A wire with seven sharp bends

A hard-walled strip of width 1 has mitred corners. Its centre line comes from infinity, turns 120° left at A, runs 3.5, turns 30° right at B, runs 1, turns 60° left at C, runs 3, turns 150° right at D, runs 4.5, turns 60° left at E, runs 1.5, turns 60° right at F, runs 2.5, turns 120° left at G, and goes on for ever. Bound the eigenvalues λₙ of −∇² below the continuum's edge π².

Bounds are rounded outwards (lower ones down, upper ones up), and the sector's radius is rounded down. Gaps and binding energies come from the printed numbers.

A 30° sector of radius 3.863 fits into the outer corner at D, out to the inner corner. The first zero of J₆ is below 9.937, so λ₁ ≤ (9.937/3.863)² ≤ 6.618, which is already below the edge.

Let the two leads start 1/4 beyond the first and last inner corners. Cut each lead off. A hard wall at the cut raises the levels. A Robin wall with the coefficient κ = √(t − ε), where t is that lead's threshold, can only lower any level that lies below the energy ε. With ε at the edge, finite elements (Lehmann–Goerisch from below, Ritz from above) bracket the count:

lead kept, in widths | Robin levels ≥ | hard levels ≤ | count | time
0 | 5.827, 7.490, 7.493, 9.628, 9.783, 10.33 | 5.828, 8.537, 8.551, 9.661, 9.796, 10.37 | 5 | 1.1 s
1/2 | 5.827, 7.797, 7.801, 9.629, 9.783, 10.33 | 5.828, 8.045, 8.051, 9.642, 9.789, 10.36 | 5 | 1.1 s
3/2 | 5.827, 7.900, 7.904, 9.631, 9.784, 10.31 | 5.828, 7.923, 7.927, 9.636, 9.787, 10.35 | 5 | 1.2 s

Putting ε at each level gives the lower bounds below, and trial tails that decay at the rate κ give the upper ones. Binding is the edge minus the upper bound.

n | κ | lower | upper | binding/edge | gap/binding
1 | 2.01 | 5.82714 | 5.82724 | 41.0% | 0.0025%
2 | 1.398 | 7.9085 | 7.9135 | 19.8% | 0.26%
3 | 1.396 | 7.9129 | 7.9180 | 19.8% | 0.26%
4 | 0.4863 | 9.63290 | 9.63299 | 2.40% | 0.038%
5 | 0.2904 | 9.785120 | 9.785168 | 0.86% | 0.057%

So exactly five levels lie below the edge. By the same method, a lone bend has its lowest level in [9.8597, 9.8599] at 30°, [9.7195, 9.7199] at 60°, [7.9131, 7.9186] at 120° and [5.8233, 5.8309] at 150°. So by the upper bounds λ₁ binds 1.00 times as strongly as the sharpest bend alone. The table gives the trial probabilities (uncertified).

n | AB | BC | CD | DE | EF | FG | both ends
1 | <0.1% | 0.1% | 50.0% | 49.9% | <0.1% | <0.1% | <0.1%
2 | <0.1% | <0.1% | <0.1% | <0.1% | 0.3% | 50.1% | 49.6%
3 | 50.0% | <0.1% | <0.1% | <0.1% | <0.1% | <0.1% | 50.0%
4 | 0.1% | 0.2% | 1.2% | 36.1% | 45.4% | 15.3% | 1.7%
5 | 23.5% | 33.5% | 35.0% | 5.6% | 1.0% | 0.5% | 0.9%